Local-energy lower bounds in the M = 0⁻ sector of charges −2, −1, +2 with masses 1, 4, 1 in a plane

Particles 1, 2 and 3 have charges −2, −1, +2 and masses 1, 4, 1, and move in a continuous plane, with 1/r potentials. With ħ = 1,
H = p₁²/2 + p₂²/8 + p₃²/2 − 4/r₁ − 2/r₂ + 2/r₁₂,
where r₁ and r₂ are measured from particle 3 and p₃ = −p₁ − p₂.
The M = 0⁻ sector has angular momentum 0 and odd parity under reflection. It has no s orbitals, so its continuum starts at E∞ = −16/9, the 2p energy of the pair (1, 3), whose reduced mass is 0.5. Bound the bottom E₁ of its spectrum from below without knowing any higher level, with gaps relative to |E∞|.

Bounds are rounded outwards (lower ones down, upper ones up). Gaps come from the printed numbers, as does the final percentage, which is rounded up.

Barta's inequality. Every function of the sector is A times a function of r₁, r₂, r₁₂, with A = x₁y₂ − y₁x₂. Take φ = N exp(−S) with N = A, which needn't be normalizable. Writing ψ = φf gives ⟨H⟩ = ∫ |φ|² Σᵢ|∇ᵢf|²/(2mᵢ) + ⟨Hφ/φ⟩, so E₁ is at least the infimum of the local energy Hφ/φ = V + Σᵢ(ΔᵢS − |∇ᵢS|² + 2∇ᵢS·∇ᵢN/N)/(2mᵢ), as the kinetic energy annihilates N. The poles of the potential V cancel if S's slope in each distance is exactly that pair's reduced mass times its attraction, divided by ½ (in a plane) plus the order of N's zero where that pair meets, here 0.5 × 4/1.5, 0.8 × 2/1.5 and −0.8 × 2/1.5. That gives S₀ = (4/3)r₁ + (16/15)r₂ − (16/15)r₁₂ and, with θᵢ the angle at particle i,
Hφ/φ = −3.2 + (64/45) cos θ₁ + (64/225) cos θ₂ − (64/45) cos θ₃.
This is least on a straight line, since a stationary triangle would need all three cosines' coefficients to share a strict sign. With particle 1, 2 or 3 in the middle it is −5.76, −784/225 or −16/225, so E₁ ≥ −5.76. Dropping the repulsion and p₃² gives −64/9, which is worse. From above, 126 Hylleraas terms reach only −1.777559, so the bound is E₁ ≤ E∞ ≤ −1.777777.

Cubic corrections. Take S = S₀ + P/(ℓ² + r₁² + r₂²) with ℓ = 2, where the cubic P leaves those slopes unchanged wherever two particles meet. Hφ/φ is concave in P, so the best P solves a convex problem. Its terms were dropped one at a time, always the one least missed on a sample of triangles. The table admits them in the reverse order, and gives the best bound so far:
term added | E₁ ≥ | gap/|E∞|
r₁₂² | −5.76 | 2.2
r₂(r₁² − r₁₂²) | −4.27 | 1.4
r₁³ | −3.93 | 1.2
r₁₂³ | −3.87 | 1.2
[r₁r₂(r₁ + r₂ − r₁₂) + r₁₂(r₁² + r₂²)/2] | −3.79 | 1.1
r₁(r₂² − r₁₂²) | −3.43 | 0.93
r₂³ | −3.02 | 0.70
r₁² | −2.772 | 0.56
r₂² | −2.729 | 0.54
r₁₂(r₁² − r₂²) | −2.724 | 0.53
With all the terms, ℓ = 0.9 gives −2.8, ℓ = 4 gives −3.16 and ℓ = 10 gives −4.35.

Certificates. Clearing denominators turns Hφ/φ − E into a polynomial of degree 11, and its Bernstein coefficients are checked to be nonnegative on boxes of size and shape that cover all triangles, however large. With P's coefficients rounded, which can cost a little,
P = 1.4r₁₂² − 0.67r₂(r₁² − r₁₂²) proves E₁ ≥ −4.32;
P = 1.9r₁₂² − 0.98r₁³ − 0.4r₁₂³ − 0.8r₁(r₂² − r₁₂²) − 0.93r₂(r₁² − r₁₂²) + 1.1[r₁r₂(r₁ + r₂ − r₁₂) + r₁₂(r₁² + r₂²)/2] proves E₁ ≥ −3.49;
P = 1.13r₁² + 1.88r₁₂² − 1.37r₁³ − 0.81r₂³ − 0.913r₁₂³ − 1.09r₁(r₂² − r₁₂²) − 1.48r₂(r₁² − r₁₂²) + 1.74[r₁r₂(r₁ + r₂ − r₁₂) + r₁₂(r₁² + r₂²)/2] proves E₁ ≥ −2.79. On a few triangles, the local energy of S₀ compares as follows with that for the last P, whose three parts use the unrounded slopes:
r₁, r₂, r₁₂ | Hφ/φ for S₀ | S's three slopes | V | terms linear in S | quadratic term | Hφ/φ
0.7, 1.4, 0.7 | −5.76 | 1.45, 0.708, −0.185 | −4.286 | 6.923 | −3.707 | −1.070
0.7, 3.5, 2.8 | −5.76 | 1.40, 0.201, 0.675 | −5.571 | 6.535 | −1.631 | −0.667
0.7, 3.5, 4.2 | −0.07 | 1.43, 0.510, 0.380 | −5.81 | 6.16 | −2.17 | −1.82
1.4, 0.7, 0.7 | −3.48 | 0.841, 1.10, −0.244 | −2.86 | 3.93 | −2.29 | −1.22
1.4, 2.1, 2.8 | −1.62 | 1.04, 0.795, 0.421 | −3.10 | 2.11 | −1.77 | −2.76
1.4, 7, 7 | −2.92 | 1.35, 0.213, 0.494 | −2.857 | 2.815 | −2.124 | −2.166
3.5, 1.4, 2.8 | −2.90 | −0.0388, 1.29, 0.353 | −1.86 | 1.79 | −1.04 | −1.11
4.2, 5.6, 7 | −2.12 | 0.522, 0.751, 0.328 | −1.02 | 0.20 | −0.85 | −1.67

What holds the cubic bound down at ℓ = 2. The dual optimum (uncertified) is a distribution over the triangles where Hφ/φ is least. Each row merges nearby triangles and shows the heaviest:
weight | r₁, r₂, r₁₂
53% | 1.35, 2.26, 2.86
22% | 0.735, 0.735, ≈ 0 (flat)
11% | infinitely large, as 1.00 : 1.00 : ≈ 0 (flat)
9% | infinitely large, as ≈ 0 : 1.00 : 1.00 (flat)
4% | 1.89, ≈ 0, 1.89 (flat)
1% | all others

Higher degrees. Take S = S₀ + P/(ℓ² + r₁² + r₂²)ⁿ, with P of degree 2n + 1 and ℓ from a coarse scan:
n | coefficients | ℓ | E₁ ≥ | gap/|E∞| | seconds
1 | 10 | 2 | −2.724 | 0.53 | 0.8
2 | 40 | 2 | −1.811 | 0.019 | 7
3 | 98 | 1 | −1.777984 | 1.2e-4 | 100
At n = 3 the proof falls short of the optimum on sampled triangles by over 15% of the gap, so these functions may allow a better bound.
So −1.777984 ≤ E₁ ≤ −1.777777. That doesn't decide whether particle 2 binds, but any binding is under 0.012% of |E∞|.